Traces of powers of H for six Pauli strings on four qubits

Each site has a spin ½ with Pauli matrices X, Y, Z, and a string is a product of these. From symmetries and four moments of the spectrum, bound the lowest eigenvalue E₀ of
  (a) H = −2X₂ − 2Z₄ + 2Y₁Z₂ + 3X₂X₃ + X₁Y₂Z₄ − 3Z₁X₃X₄
  (b) H = −3X₂ + 3Z₄ − Y₁Z₂ − 3X₂X₃ − 2X₁Y₂Z₄ + Z₁X₃X₄

Bounds are rounded outwards (lower ones down, upper ones up). Percentages come from the rounded numbers as printed.

(a) Let τ be the trace divided by 16, which picks out the constant term. Then τ(H) = 0 and τ(H²) = 4 + 4 + 4 + 9 + 1 + 9 = 31. The commuting pairs give
  2(−2X₂)(−2Z₄) = 8X₂Z₄
  2(−2X₂)(3X₂X₃) = −12X₃
  2(−2X₂)(−3Z₁X₃X₄) = 12Z₁X₂X₃X₄
  2(−2Z₄)(2Y₁Z₂) = −8Y₁Z₂Z₄
  2(−2Z₄)(3X₂X₃) = −12X₂X₃Z₄
  2(−2Z₄)(X₁Y₂Z₄) = −4X₁Y₂
  2(2Y₁Z₂)(X₁Y₂Z₄) = −4Z₁X₂Z₄
  2(3X₂X₃)(−3Z₁X₃X₄) = −18Z₁X₂X₄
  2(X₁Y₂Z₄)(−3Z₁X₃X₄) = −6Y₁Y₂X₃Y₄
so H² = 31 + 8X₂Z₄ − 12X₃ + 12Z₁X₂X₃X₄ − 8Y₁Z₂Z₄ − 12X₂X₃Z₄ − 4X₁Y₂ − 4Z₁X₂Z₄ − 18Z₁X₂X₄ − 6Y₁Y₂X₃Y₄. Pairing equal strings, τ(H³) = 0 and τ(H⁴) = 31² + 8² + 12² + 12² + 8² + 12² + 4² + 4² + 18² + 6² = 1913.

By Samuelson's inequality, a value taken by a fraction w of a list is within √(variance·(1/w − 1)) of its mean. With w = 1/16, E₀ ≥ −√(31·15) = −√465 ≥ −21.5639.

The string Y₂Y₄ anticommutes with every term, so −E₀ is a level of equal multiplicity, and E₀² fills at least 1/8 of the spectrum of H². For H², the variance is τ(H⁴) − τ(H²)². Here the mean is 31 and the variance is 1913 − 961 = 952. So E₀² ≤ 31 + √(952·7) = 31 + 14√34, and E₀ ≥ −10.6129.

The best mixed state proportional to (H − b)² has as its energy the lower root of τ(H²)x² − τ(H³)x − τ(H²)². From 31x² − 961 = 0, E₀ ≤ −√31 ≤ −5.5677. To do better, start from the uniform mixture with X₂ = 1, X₃ = Z₁X₄ = −1. With c = cos θ and s = sin θ, U = exp(iθG/2) has U†PU = cP + i·sPG if P anticommutes with G. Apply U in turn for
  G = Z₁X₃Y₄, c₁ = 4/5, s₁ = 3/5
  G = Y₁Y₂, c₂ = 24/25, s₂ = −7/25
  G = X₁Z₂Z₄, c₃ = 40/41, s₃ = 9/41
Only products of the fixed strings have nonzero means in the starting state, so ⟨X₂⟩ = c₂c₃ = 192/205, ⟨Z₄⟩ = s₁ = 3/5, ⟨Y₁Z₂⟩ = s₂c₃ = −56/205, ⟨X₂X₃⟩ = −c₂c₃ = −192/205, ⟨X₁Y₂Z₄⟩ = −c₂s₃ = −216/1025, ⟨Z₁X₃X₄⟩ = c₁c₂ = 96/125. This gives ⟨H⟩ = −2·(192/205) − 2·(3/5) + 2·(−56/205) + 3·(−192/205) − 216/1025 − 3·(96/125) = −8.944.

Hence −10.6129 ≤ E₀ ≤ −8.944, a gap of 19% of the trial energy's depth below the spectrum's mean (at 0). Numerically (uncertified) E₀ ≈ −9.1950, so the lower bound has 85% of the slack.

(b) Here τ(H²) = 9 + 9 + 1 + 9 + 4 + 1 = 33. The commuting pairs give
  2(−3X₂)(3Z₄) = −18X₂Z₄
  2(−3X₂)(−3X₂X₃) = 18X₃
  2(−3X₂)(Z₁X₃X₄) = −6Z₁X₂X₃X₄
  2(3Z₄)(−Y₁Z₂) = −6Y₁Z₂Z₄
  2(3Z₄)(−3X₂X₃) = −18X₂X₃Z₄
  2(3Z₄)(−2X₁Y₂Z₄) = −12X₁Y₂
  2(−Y₁Z₂)(−2X₁Y₂Z₄) = −4Z₁X₂Z₄
  2(−3X₂X₃)(Z₁X₃X₄) = −6Z₁X₂X₄
  2(−2X₁Y₂Z₄)(Z₁X₃X₄) = −4Y₁Y₂X₃Y₄
so H² = 33 − 18X₂Z₄ + 18X₃ − 6Z₁X₂X₃X₄ − 6Y₁Z₂Z₄ − 18X₂X₃Z₄ − 12X₁Y₂ − 4Z₁X₂Z₄ − 6Z₁X₂X₄ − 4Y₁Y₂X₃Y₄. Pairing equal strings, τ(H³) = 0 and τ(H⁴) = 33² + 18² + 18² + 6² + 6² + 18² + 12² + 4² + 6² + 4² = 2345.

With w = 1/16, E₀ ≥ −√(33·15) = −3√55 ≥ −22.2486.

The string Y₂Y₄ anticommutes with every term, so E₀² fills at least 1/8 of the spectrum of H². Here the mean is 33 and the variance is 2345 − 1089 = 1256. So E₀² ≤ 33 + √(1256·7) = 33 + 2√2198, and E₀ ≥ −11.2591.

From 33x² − 1089 = 0, E₀ ≤ −√33 ≤ −5.7445. To do better, take these blocks side by side (unnormalized, with Z = 1 on ↑):
  4|↑↑⟩ + 4|↑↓⟩ + i|↓↑⟩ − i|↓↓⟩ on sites 1 and 2, with ⟨Z₁⟩ = ⟨X₂⟩ = 15/17, ⟨X₁Y₂⟩ = −8/17, ⟨Y₁Z₂⟩ = 8/17
  |↑↑⟩ − 7|↑↓⟩ + |↓↑⟩ − 7|↓↓⟩ on sites 3 and 4, with ⟨X₃⟩ = 1, ⟨Z₄⟩ = −24/25, ⟨X₃X₄⟩ = −7/25
A term's mean is the product of its parts' means in the blocks. This gives ⟨H⟩ = −3·(15/17) + 3·(−24/25) − 8/17 − 3·(15/17) − 2·(−8/17)·(−24/25) + (15/17)·(−7/25) = −4163/425 ≤ −9.7952.

Hence −11.2591 ≤ E₀ ≤ −9.7952, a gap of 15% of the trial energy's depth below the spectrum's mean (at 0). Numerically E₀ ≈ −9.8538, so the lower bound has 96% of the slack.